Which types of cubic operator raise the lower bound

Example 1: germane with its Ge–H5 bond stretched to 1.90 Å, in 6-31G

Germane (GeH₄, SMILES [GeH4]), with its Ge–H5 bond stretched from 1.48 to 1.90 Å. Its nuclei are fixed at these points, in Å:
Ge 0 −0.012 0
H2 0.699 −0.506 1.21
H3 0.699 −0.506 −1.21
H4 −1.398 −0.506 0
H5 0 1.888 0
We keep 8 electrons in 21 localized RHF/6-31G orbitals, and freeze 28 core electrons. Filled in Hartree–Fock: 1 = σ(Ge–H2), 2 = σ(Ge–H3), 3 = σ(Ge–H4), 4 = σ(Ge–H5). Empty: 5 = σ*(Ge–H2), 6 = σ*(Ge–H3), 7 = σ*(Ge–H4), 8 = σ*(Ge–H5). Outer (empty, and beyond the valence shells): 9–17 = s, px, py, pz, dxy, dyz, dz², dxz, dx²−y² on Ge; 18 = s on H2; 19 = s on H3; 20 = s on H4; 21 = s on H5.

H is the Hamiltonian in these orbitals, defined by its integrals rounded to doubles, and E₀ is its lowest singlet energy, in this finite basis and not the continuum. Energies are in millihartree, measured from the Hartree–Fock energy, rounded to −2077.28306 hartree. Hartree–Fock means the solution that our iterations reach, which need not be the lowest. Bounds are proved, rounding errors included, and other numbers are only computed. The bounds are rounded outwards, and the windows between them come from the printed numbers, as do percentages. A solve can stop short of its optimum, usually by under 0.1 millihartree, so two solves of the same program can differ slightly.

A lower bound L comes from a semidefinite program that writes H − L as a sum of squares, plus terms that vanish at this electron number and spin. The P, Q and G conditions supply the squares O†O in which O is a sum of terms a_p a_q (P), of terms a†_p a†_q (Q), or of terms a†_p a_q and a constant (G). The T2′ condition supplies (C + u)†(C + u) + (C + v)(C + v)†, whose three-body parts cancel. Here C is a sum of cubic terms a†_p a_q a_r, and u and v are sums of single annihilators. We use the doublet part of T2′, in which C has spin ½ and is a sum of terms E_pq a_r, where E_pq = a†_p↑ a_q↑ + a†_p↓ a_q↓. The dual program minimizes the energy over one- and two-electron density matrices that give the vanishing terms a zero mean and no allowed square a negative one. No real state need have these relaxed density matrices. A square's mean is a quadratic form in its coefficients, so each condition says that this form's matrix has no negative eigenvalue. To write it, we normal-order the terms with respect to Hartree–Fock, and count distinct products of spin-orbital operators as orthonormal.

An upper bound comes from a trial state, for which we try two or more choices of orbitals and starting point, suggested by a rough solve with T2′, and keep the most promising. Apart from the bound, we compute the state's second-order perturbation correction, from a random sample of its terms if there are too many to sum.

A selected-CI trial state of about 1 million determinants in localized orbitals gives E₀ ≤ −90.4, and second-order perturbation theory would lower its energy by less than 0.01. P, Q and G give E₀ ≥ −109.4, so the window between the bounds is 19.0 wide.

The whole T2′ matrix has rows for 21³ = 9261 index triples pqr. It gives E₀ ≥ −90.9, a window of 0.5. We now build it up by type, with u and v ranging over all orbitals. We sort the orbitals into classes: c = 4, 8 (most correlated, with an occupation in the trial state more than 0.04 from Hartree–Fock's); f = 1–3 (other filled); e = 5–7 (other empty valence); o = 9–21 (outer). A pattern such as o†co stands for the terms a†_p a_q a_r with p in o, one of q and r in c and the other in o, and ∗ is any orbital. Each round tries adding each of several patterns, and keeps the one that gains most per new triple. We stop after 11 rounds, or sooner if we have 94% of the whole matrix's gain or fewer than three candidates.

Before trying a change, we find the lowest and the fifth-lowest eigenvalue of the enlarged T2′ matrix at the present relaxed density matrices, in thousandths. A negative eigenvalue is a violation, and any above −0.05 is shown as 0.

We consider the patterns with at most one ∗. A round's candidates are those that hold under 45% of all triples and would add something, counting as one any that would add the same triples. If that makes 20 or more, we cut them down to those that would add at least 10% to our triples, or at least 2% of all triples. If there are more than twelve candidates, we make a quick estimate of the lowest eigenvalue with each, and try the seven with the lowest ratio of that to (new triples)^0.6, and four others at random.

Round 1. We try 11 of the 65 candidates.
pattern | new triples | lowest eigenvalue | fifth
c†c∗ | 160 | −4.6 | −1.7
c†eo | 156 | 0 | 0
f†co | 156 | 0 | 0
f†e∗ | 351 | −5.7 | −2.2
e†ff | 27 | −2.6 | 0
e†fe | 54 | −3.0 | −1.2
e†f∗ | 351 | −6.3 | −3.4
o†ce | 156 | 0 | 0
∗†cc | 84 | −4.1 | 0
∗†ff | 189 | −7.5 | 0
∗†oo | 3549 | 0 | 0
Gains (here and below, from the unrounded bounds), largest first: e†f∗ 2.0, ∗†ff 1.6, f†e∗ 0.75, c†c∗ 0.28, e†fe 0.27, ∗†cc 0.23, e†ff 0.20, c†eo 0.00, f†co 0.00, o†ce 0.00, ∗†oo 0.00.
We add ∗†ff, which makes 189 triples and gives E₀ ≥ −107.8, a window of 17.4.

Round 2, with ∗†ff. We try 11 of the 56 candidates.
pattern | new triples | lowest eigenvalue | fifth
c†cf | 24 | −3.4 | −0.1
c†fe | 36 | −3.7 | −1.5
f†fe | 54 | −5.3 | −4.2
e†cf | 36 | −6.3 | 0
e†co | 156 | −0.3 | 0
e†fe | 54 | −4.0 | −2.0
e†ee | 27 | −4.4 | −1.5
o†ce | 156 | −0.2 | 0
o†fe | 234 | −0.6 | −0.2
o†e∗ | 1521 | −1.1 | −0.5
∗†cc | 84 | −6.9 | −1.3
Gains, largest first: e†cf 3.0, f†fe 1.9, ∗†cc 1.7, e†ee 1.5, c†cf 0.82, o†e∗ 0.68, e†fe 0.65, c†fe 0.48, e†co 0.10, o†ce 0.07, o†fe 0.07.
We add e†cf, which makes 225 triples and gives E₀ ≥ −104.8, a window of 14.4.

Round 3, with ∗†ff and e†cf. We try 11 of the 55 candidates.
pattern | new triples | lowest eigenvalue | fifth
c†c∗ | 160 | −7.1 | −3.4
c†fe | 36 | −4.0 | −0.8
f†cf | 36 | −2.7 | −0.5
f†ce | 36 | −1.4 | 0
f†fe | 54 | −3.6 | −2.2
e†fe | 54 | −3.4 | −1.9
e†f∗ | 288 | −3.7 | −2.3
e†ee | 27 | −2.2 | −0.3
o†cf | 156 | −1.1 | 0
o†co | 676 | −0.3 | −0.1
∗†cc | 84 | −6.4 | −1.6
Gains, largest first: c†c∗ 3.5, ∗†cc 2.4, f†fe 1.4, e†f∗ 0.93, o†cf 0.75, e†fe 0.64, f†cf 0.56, e†ee 0.55, c†fe 0.44, o†co 0.24, f†ce 0.09.
We add ∗†cc, which makes 309 triples and gives E₀ ≥ −102.3, a window of 11.9.

Round 4, with ∗†ff, e†cf and ∗†cc. We try 11 of the 49 candidates.
pattern | new triples | lowest eigenvalue | fifth
c†fe | 36 | −3.1 | −0.6
c†fo | 156 | −0.4 | −0.1
f†cf | 36 | −3.3 | −0.8
f†c∗ | 228 | −5.1 | −2.1
f†fe | 54 | −2.9 | −0.9
f†fo | 234 | −0.3 | −0.1
e†ce | 36 | −1.4 | −0.4
e†fe | 54 | −3.3 | −1.7
∗†cf | 216 | −6.0 | −1.7
∗†ce | 252 | −2.7 | −1.9
∗†fo | 1638 | −1.7 | −0.6
Gains, largest first: ∗†cf 3.9, f†fe 1.4, ∗†ce 1.4, f†c∗ 1.2, ∗†fo 1.1, e†fe 0.70, f†cf 0.68, c†fe 0.44, e†ce 0.27, f†fo 0.24, c†fo 0.21.
We add f†fe, which makes 363 triples and gives E₀ ≥ −101.0, a window of 10.6.

Round 5, with ∗†ff, e†cf, ∗†cc and f†fe. We try 11 of the 44 candidates.
pattern | new triples | lowest eigenvalue | fifth
c†co | 104 | −0.5 | −0.1
c†c∗ | 152 | −2.0 | −1.6
c†fo | 156 | −0.6 | −0.1
c†o∗ | 754 | −1.6 | −0.4
f†c∗ | 228 | −4.7 | −2.5
f†f∗ | 270 | −3.8 | −1.2
e†fe | 54 | −1.4 | −0.6
e†fo | 234 | −1.1 | −0.1
e†e∗ | 351 | −3.2 | −2.1
o†cf | 156 | −1.9 | −0.4
∗†cf | 216 | −5.8 | −1.7
Gains, largest first: ∗†cf 3.6, c†c∗ 1.8, o†cf 1.5, e†e∗ 1.3, f†c∗ 1.1, f†f∗ 0.96, c†o∗ 0.67, e†fe 0.60, c†fo 0.25, e†fo 0.25, c†co 0.18.
We add ∗†cf, which makes 579 triples and gives E₀ ≥ −97.4, a window of 7.0.

Round 6, with ∗†ff, e†cf, ∗†cc, f†fe and ∗†cf. We try 11 of the 40 candidates.
pattern | new triples | lowest eigenvalue | fifth
c†fo | 156 | −0.3 | −0.1
c†eo | 156 | −0.3 | 0
c†e∗ | 234 | −1.7 | −0.7
f†c∗ | 192 | −1.5 | −0.4
f†e∗ | 297 | −3.2 | −1.1
e†co | 156 | −0.5 | −0.1
e†f∗ | 288 | −2.1 | −1.3
e†e∗ | 351 | −2.9 | −1.8
∗†ce | 252 | −2.3 | −1.0
∗†fe | 324 | −2.2 | −1.4
∗†ee | 189 | −1.3 | −0.9
Gains, largest first: ∗†fe 1.7, e†e∗ 1.6, e†f∗ 1.3, ∗†ce 1.1, c†e∗ 0.96, f†e∗ 0.71, ∗†ee 0.46, f†c∗ 0.27, c†fo 0.16, e†co 0.15, c†eo 0.06.
We add ∗†fe, which makes 903 triples and gives E₀ ≥ −95.7, a window of 5.3.

Round 7, with ∗†ff, e†cf, ∗†cc, f†fe, ∗†cf and ∗†fe. We try 11 of the 35 candidates.
pattern | new triples | lowest eigenvalue | fifth
c†c∗ | 128 | −1.0 | −0.3
c†e∗ | 198 | −1.2 | −0.3
f†c∗ | 192 | −1.2 | −0.1
f†e∗ | 297 | −2.1 | −0.6
e†c∗ | 192 | −0.9 | −0.2
e†eo | 234 | −0.1 | −0.1
e†e∗ | 297 | −1.2 | −0.5
o†e∗ | 1287 | −0.9 | −0.6
∗†ce | 252 | −1.7 | −0.7
∗†co | 1092 | −1.0 | −0.6
∗†fo | 1638 | −1.6 | −0.8
Gains, largest first: ∗†fo 1.6, ∗†ce 1.1, ∗†co 0.91, o†e∗ 0.89, e†e∗ 0.66, f†e∗ 0.65, c†c∗ 0.63, e†c∗ 0.54, c†e∗ 0.53, f†c∗ 0.26, e†eo 0.17.
We add c†c∗, which makes 1031 triples and gives E₀ ≥ −95.1, a window of 4.7.

Round 8, with ∗†ff, e†cf, ∗†cc, f†fe, ∗†cf, ∗†fe and c†c∗. We try 11 of the 33 candidates.
pattern | new triples | lowest eigenvalue | fifth
f†c∗ | 192 | −1.0 | 0
f†eo | 234 | −0.7 | 0
f†e∗ | 297 | −2.1 | −0.2
f†oo | 507 | −0.7 | 0
e†c∗ | 192 | −0.7 | −0.3
e†fo | 234 | −0.9 | −0.2
e†eo | 234 | −0.2 | −0.1
e†e∗ | 297 | −0.8 | −0.3
∗†ce | 228 | −1.2 | −0.5
∗†ee | 189 | −0.6 | −0.4
∗†eo | 1638 | −1.2 | −0.4
Gains, largest first: ∗†eo 0.88, ∗†ce 0.79, f†e∗ 0.68, e†e∗ 0.57, e†c∗ 0.49, e†fo 0.47, ∗†ee 0.42, f†c∗ 0.28, f†eo 0.26, f†oo 0.26, e†eo 0.15.
We add ∗†ce, which makes 1259 triples and gives E₀ ≥ −94.3, a window of 3.9.

Round 9, with ∗†ff, e†cf, ∗†cc, f†fe, ∗†cf, ∗†fe, c†c∗ and ∗†ce. We try 11 of the 27 candidates.
pattern | new triples | lowest eigenvalue | fifth
c†e∗ | 174 | −0.3 | 0
f†eo | 234 | −0.8 | 0
f†e∗ | 261 | −1.2 | −0.1
f†oo | 507 | −0.7 | 0
f†o∗ | 1131 | −1.9 | −0.1
e†fo | 234 | −0.9 | −0.2
e†oo | 507 | −0.1 | 0
o†co | 676 | −0.7 | −0.4
o†e∗ | 1131 | −0.8 | −0.5
∗†fo | 1638 | −1.6 | −0.6
∗†ee | 189 | −0.6 | −0.4
Gains, largest first: ∗†fo 1.6, f†o∗ 1.0, o†e∗ 0.62, e†fo 0.52, o†co 0.50, f†e∗ 0.49, ∗†ee 0.41, f†oo 0.33, f†eo 0.30, c†e∗ 0.16, e†oo 0.09.
We add e†fo, which makes 1493 triples and gives E₀ ≥ −93.7, a window of 3.3.

Round 10, with ∗†ff, e†cf, ∗†cc, f†fe, ∗†cf, ∗†fe, c†c∗, ∗†ce and e†fo. We try 11 of the 26 candidates.
pattern | new triples | lowest eigenvalue | fifth
c†eo | 156 | −0.1 | 0
f†fo | 234 | −0.1 | 0
f†e∗ | 261 | −0.7 | −0.1
f†oo | 507 | −0.6 | 0
f†o∗ | 1131 | −1.2 | −0.1
o†fo | 1014 | −0.8 | −0.4
o†eo | 1014 | −0.9 | −0.2
o†e∗ | 1131 | −0.9 | −0.5
o†oo | 2197 | −0.2 | −0.1
∗†ee | 189 | −0.6 | −0.4
∗†eo | 1638 | −0.9 | −0.5
Gains, largest first: o†fo 0.86, f†o∗ 0.85, ∗†eo 0.72, o†e∗ 0.55, ∗†ee 0.45, o†eo 0.45, f†oo 0.43, f†e∗ 0.35, o†oo 0.21, f†fo 0.13, c†eo 0.09.
We add ∗†ee, which makes 1682 triples and gives E₀ ≥ −93.3, a window of 2.9.

Round 11, with ∗†ff, e†cf, ∗†cc, f†fe, ∗†cf, ∗†fe, c†c∗, ∗†ce, e†fo and ∗†ee. We try 11 of the 17 candidates.
pattern | new triples | lowest eigenvalue | fifth
c†oo | 338 | −0.3 | 0
c†o∗ | 650 | −0.6 | −0.1
f†fo | 234 | −0.1 | 0
f†oo | 507 | −0.8 | 0
f†o∗ | 1131 | −1.6 | −0.1
o†co | 676 | −0.6 | −0.3
o†fo | 1014 | −1.0 | −0.3
o†oo | 2197 | −0.2 | −0.1
∗†co | 988 | −0.8 | −0.3
∗†fo | 1404 | −1.1 | −0.4
∗†oo | 3549 | −1.0 | −0.2
Gains, largest first: ∗†fo 1.2, o†fo 1.1, f†o∗ 1.0, ∗†oo 0.90, ∗†co 0.63, f†oo 0.56, o†co 0.48, c†o∗ 0.36, o†oo 0.20, c†oo 0.15, f†fo 0.07.
We add f†oo, which makes 2189 triples and gives E₀ ≥ −92.7, a window of 2.3.

So 24% of the triples gain 16.7 of the possible 18.5, or 90%.

Example 2: isodiazene with the three bonds at N1 in one plane, in 6-31G

The definitions and methods carry over from above, with every symbol now referring to this example.

Isodiazene (H₂N₂, SMILES [NH2+]=[N-], with its heavy atoms numbered from the left), with the three bonds at N1 in one plane. Its nuclei are fixed at these points, in Å:
N1 0.444 0.034 0
N2 −0.74 −0.056 0
H3 1.037 0.079 0.876
H4 1.037 0.079 −0.876
We keep 12 electrons in 20 localized RHF/6-31G orbitals, and freeze 4 core electrons. Filled in Hartree–Fock: 1 = σ(N1–N2), 2 = π(N1–N2), 3 = σ(N1–H3), 4 = σ(N1–H4), 5 = sp(N2), 6 = pz(N2). Empty: 7 = σ*(N1–N2), 8 = π*(N1–N2), 9 = σ*(N1–H3), 10 = σ*(N1–H4). Outer (empty, and beyond the valence shells): 11–14 = s, px, py, pz on N1; 15–18 = s, px, py, pz on N2; 19 = s on H3; 20 = s on H4.

Energies are in millihartree, measured from the Hartree–Fock energy, rounded to −109.90849 hartree.

A selected-CI trial state of about 1 million determinants in localized orbitals gives E₀ ≤ −231.1, and second-order perturbation theory would lower its energy by 0.36. P, Q and G give E₀ ≥ −298.3, so the window between the bounds is 67.2 wide.

The whole T2′ matrix has rows for 20³ = 8000 index triples pqr. It gives E₀ ≥ −233.5, a window of 2.4. We now build it up by type, with u and v ranging over all orbitals. We sort the orbitals into classes: π = 2 (filled π); Π = 8 (empty π); f = 1, 3–6 (other filled); e = 7, 9, 10 (other empty valence); o = 11–20 (outer). A pattern such as o†πo stands for the terms a†_p a_q a_r with p in o, one of q and r in π and the other in o, and ∗ is any orbital. Each round tries adding each of several patterns, and keeps the one that gains most.

We consider the patterns with at most one ∗. If there are more than twelve candidates, we make a quick estimate of the lowest eigenvalue with each, and try the seven with the lowest estimates, and four others at random.

Round 1. We try 11 of the 115 candidates.
pattern | new triples | lowest eigenvalue | fifth
π†f∗ | 175 | −3.8 | 0
f†Π∗ | 195 | −3.2 | −0.5
f†fe | 150 | −3.7 | −2.7
f†f∗ | 875 | −5.5 | −4.0
f†e∗ | 555 | −5.0 | −3.3
e†f∗ | 525 | −4.4 | −2.7
o†eo | 600 | 0 | 0
o†o∗ | 3000 | −1.4 | −0.6
∗†πΠ | 40 | 0 | 0
∗†ff | 500 | −6.7 | −1.4
∗†fe | 600 | −4.3 | −3.4
Gains (here and below, from the unrounded bounds), largest first: f†f∗ 3.5, ∗†ff 3.5, e†f∗ 2.0, ∗†fe 1.8, f†e∗ 1.4, f†fe 0.88, o†o∗ 0.32, π†f∗ 0.29, f†Π∗ 0.13, o†eo 0.00, ∗†πΠ 0.00.
We add f†f∗, which makes 875 triples and gives E₀ ≥ −294.8, a window of 63.7.

Round 2, with f†f∗. We try 11 of the 54 candidates.
pattern | new triples | lowest eigenvalue | fifth
f†e∗ | 405 | −8.3 | −2.9
f†o∗ | 1000 | −5.3 | −1.9
e†π∗ | 117 | −5.2 | −0.9
e†fo | 300 | −1.5 | −0.3
e†f∗ | 525 | −7.5 | −4.2
e†e∗ | 333 | −6.1 | −3.9
o†Πo | 200 | −1.3 | −0.5
o†eo | 600 | −1.8 | −1.0
∗†ff | 375 | −9.4 | −4.0
∗†ee | 180 | −5.4 | −2.5
∗†oo | 2000 | −3.0 | −1.5
Gains, largest first: ∗†ff 11.0, e†f∗ 7.7, ∗†oo 4.0, e†e∗ 3.1, ∗†ee 2.7, f†e∗ 2.6, o†eo 2.3, f†o∗ 1.7, e†π∗ 0.65, e†fo 0.51, o†Πo 0.51.
We add ∗†ff, which makes 1250 triples and gives E₀ ≥ −283.8, a window of 52.7.

Round 3, with f†f∗ and ∗†ff. We try 11 of the 36 candidates.
pattern | new triples | lowest eigenvalue | fifth
f†π∗ | 145 | −5.3 | −2.2
f†Π∗ | 145 | −5.0 | −1.7
f†eo | 300 | −0.3 | −0.1
f†e∗ | 405 | −6.7 | −2.2
e†f∗ | 450 | −7.5 | −2.2
o†eo | 600 | −1.5 | −1.1
∗†πf | 150 | −5.8 | −1.6
∗†Πf | 150 | −6.0 | −1.7
∗†fe | 450 | −5.2 | −2.4
∗†ee | 180 | −3.4 | −1.4
∗†eo | 1200 | −1.9 | −1.5
Gains, largest first: ∗†πf 8.9, e†f∗ 4.2, ∗†eo 4.1, ∗†Πf 3.8, ∗†fe 3.4, f†π∗ 2.8, o†eo 2.7, f†Π∗ 2.1, ∗†ee 2.0, f†e∗ 1.7, f†eo 0.25.
We add ∗†πf, which makes 1400 triples and gives E₀ ≥ −274.9, a window of 43.8.

Round 4, with f†f∗, ∗†ff and ∗†πf. We try 11 of the 35 candidates.
pattern | new triples | lowest eigenvalue | fifth
f†π∗ | 145 | −5.5 | −2.1
f†Π∗ | 145 | −5.2 | −1.7
f†eo | 300 | −0.6 | −0.1
f†e∗ | 405 | −7.4 | −2.1
e†f∗ | 420 | −8.1 | −1.9
e†e∗ | 333 | −5.0 | −2.4
o†πo | 200 | −3.1 | −0.2
o†o∗ | 3000 | −4.4 | −2.5
∗†Πf | 150 | −7.3 | −1.6
∗†fe | 450 | −4.8 | −2.1
∗†oo | 2000 | −2.9 | −1.0
Gains, largest first: o†o∗ 9.3, e†f∗ 5.5, ∗†fe 4.6, e†e∗ 4.3, ∗†oo 3.3, ∗†Πf 2.9, f†π∗ 2.5, f†Π∗ 1.9, f†e∗ 1.9, o†πo 0.64, f†eo 0.26.
We add o†o∗, which makes 4400 triples and gives E₀ ≥ −265.6, a window of 34.5.

Round 5, with f†f∗, ∗†ff, ∗†πf and o†o∗. We try 11 of the 23 candidates.
pattern | new triples | lowest eigenvalue | fifth
f†e∗ | 405 | −4.6 | −1.8
f†oo | 500 | −0.4 | 0
e†f∗ | 420 | −6.2 | −2.2
e†eo | 180 | −0.5 | −0.3
e†e∗ | 333 | −4.6 | −2.6
o†Π∗ | 190 | −1.8 | −0.6
o†f∗ | 400 | −1.6 | −0.8
o†e∗ | 510 | −1.1 | −0.8
∗†Πo | 200 | −0.8 | −0.2
∗†fe | 450 | −4.1 | −2.4
∗†ee | 180 | −2.5 | −1.3
Gains, largest first: e†f∗ 7.8, ∗†fe 7.2, e†e∗ 7.1, o†f∗ 3.7, o†e∗ 3.7, f†e∗ 3.6, ∗†ee 3.3, o†Π∗ 2.9, e†eo 0.79, ∗†Πo 0.66, f†oo 0.31.
We add e†f∗, which makes 4820 triples and gives E₀ ≥ −257.8, a window of 26.7.

Round 6, with f†f∗, ∗†ff, ∗†πf, o†o∗ and e†f∗. We try 11 of the 21 candidates.
pattern | new triples | lowest eigenvalue | fifth
f†eo | 300 | −0.4 | −0.2
f†e∗ | 405 | −1.9 | −1.0
f†o∗ | 1000 | −1.0 | −0.5
e†e∗ | 243 | −4.5 | −0.6
e†o∗ | 600 | −1.1 | −0.3
o†Π∗ | 190 | −1.2 | −0.5
o†fe | 300 | −0.6 | −0.3
o†f∗ | 400 | −1.1 | −0.5
∗†πo | 200 | −0.8 | −0.4
∗†fe | 360 | −1.8 | −0.9
∗†ee | 180 | −2.0 | −0.6
Gains, largest first: f†e∗ 4.3, o†f∗ 3.9, ∗†ee 3.2, o†Π∗ 2.8, ∗†fe 2.7, f†o∗ 2.6, e†e∗ 2.5, o†fe 2.0, e†o∗ 1.8, ∗†πo 1.3, f†eo 0.97.
We add f†e∗, which makes 5225 triples and gives E₀ ≥ −253.5, a window of 22.4.

Round 7, with f†f∗, ∗†ff, ∗†πf, o†o∗, e†f∗ and f†e∗. We try 11 of the 18 candidates.
pattern | new triples | lowest eigenvalue | fifth
π†o∗ | 300 | −0.7 | −0.2
f†o∗ | 700 | −0.8 | −0.3
e†e∗ | 243 | −5.1 | −0.7
e†oo | 300 | −0.5 | −0.1
e†o∗ | 600 | −1.1 | −0.3
o†Π∗ | 190 | −1.1 | −0.5
o†fe | 300 | −0.5 | −0.3
o†f∗ | 400 | −1.0 | −0.4
∗†πo | 200 | −0.8 | −0.4
∗†fe | 360 | −1.6 | −0.6
∗†eo | 300 | −0.5 | −0.2
Gains, largest first: o†f∗ 3.3, o†Π∗ 2.6, e†e∗ 2.2, ∗†fe 2.2, f†o∗ 2.1, e†o∗ 1.7, π†o∗ 1.6, o†fe 1.5, ∗†πo 1.4, ∗†eo 1.2, e†oo 0.55.
We add o†f∗, which makes 5625 triples and gives E₀ ≥ −250.2, a window of 19.1.

Round 8, with f†f∗, ∗†ff, ∗†πf, o†o∗, e†f∗, f†e∗ and o†f∗. We try 11 of the 14 candidates.
pattern | new triples | lowest eigenvalue | fifth
π†o∗ | 300 | −0.7 | −0.2
Π†o∗ | 300 | −0.7 | −0.3
f†o∗ | 700 | −0.7 | −0.3
e†e∗ | 243 | −4.4 | −0.5
e†oo | 300 | −0.4 | 0
e†o∗ | 600 | −1.0 | −0.2
o†e∗ | 210 | −0.5 | −0.4
∗†πo | 200 | −0.7 | −0.3
∗†Πo | 200 | −0.5 | −0.2
∗†fo | 200 | −0.5 | −0.1
∗†oo | 1000 | −0.5 | −0.3
Gains, largest first: e†e∗ 2.1, f†o∗ 1.8, ∗†oo 1.8, o†e∗ 1.5, Π†o∗ 1.4, e†o∗ 1.4, π†o∗ 1.3, ∗†πo 1.3, ∗†Πo 1.3, ∗†fo 0.82, e†oo 0.34.
We add e†e∗, which makes 5868 triples and gives E₀ ≥ −248.2, a window of 17.1.

Round 9, with f†f∗, ∗†ff, ∗†πf, o†o∗, e†f∗, f†e∗, o†f∗ and e†e∗.
pattern | new triples | lowest eigenvalue | fifth
π†o∗ | 300 | −0.4 | −0.2
Π†o∗ | 300 | −0.6 | −0.3
f†oo | 500 | −0.4 | −0.1
f†o∗ | 700 | −0.8 | −0.2
e†oo | 300 | −0.1 | 0
e†o∗ | 420 | −0.5 | −0.2
o†e∗ | 210 | −0.5 | −0.3
∗†πo | 200 | −0.6 | −0.2
∗†Πo | 200 | −0.5 | −0.2
∗†fo | 200 | −0.4 | −0.1
∗†oo | 1000 | −0.5 | −0.2
Gains, largest first: f†o∗ 1.8, ∗†oo 1.7, π†o∗ 1.4, Π†o∗ 1.4, o†e∗ 1.4, ∗†πo 1.3, ∗†Πo 1.3, e†o∗ 0.97, f†oo 0.94, ∗†fo 0.85, e†oo 0.21.
We add f†o∗, which makes 6568 triples and gives E₀ ≥ −246.3, a window of 15.2.

Round 10, with f†f∗, ∗†ff, ∗†πf, o†o∗, e†f∗, f†e∗, o†f∗, e†e∗ and f†o∗.
pattern | new triples | lowest eigenvalue | fifth
π†o∗ | 300 | −0.6 | −0.2
Π†o∗ | 300 | −0.6 | −0.3
e†oo | 300 | −0.1 | 0
e†o∗ | 420 | −0.5 | −0.1
o†e∗ | 210 | −0.4 | −0.2
∗†fo | 200 | −0.4 | −0.2
∗†oo | 500 | −0.3 | −0.1
Gains, largest first: π†o∗ 1.5, Π†o∗ 1.2, o†e∗ 1.2, e†o∗ 0.73, ∗†oo 0.66, ∗†fo 0.61, e†oo 0.17.
We add π†o∗, which makes 6868 triples and gives E₀ ≥ −244.8, a window of 13.7.

Round 11, with f†f∗, ∗†ff, ∗†πf, o†o∗, e†f∗, f†e∗, o†f∗, e†e∗, f†o∗ and π†o∗.
pattern | new triples | lowest eigenvalue | fifth
Π†o∗ | 300 | −0.7 | −0.3
e†oo | 300 | −0.1 | 0
e†o∗ | 420 | −0.4 | −0.1
o†e∗ | 210 | −0.4 | −0.2
∗†oo | 400 | −0.2 | 0
Gains, largest first: o†e∗ 1.0, Π†o∗ 1.0, e†o∗ 0.73, ∗†oo 0.39, e†oo 0.21.
We add o†e∗, which makes 7078 triples and gives E₀ ≥ −243.8, a window of 12.7.

So 88% of the triples gain 54.5 of the possible 64.8, or 84%.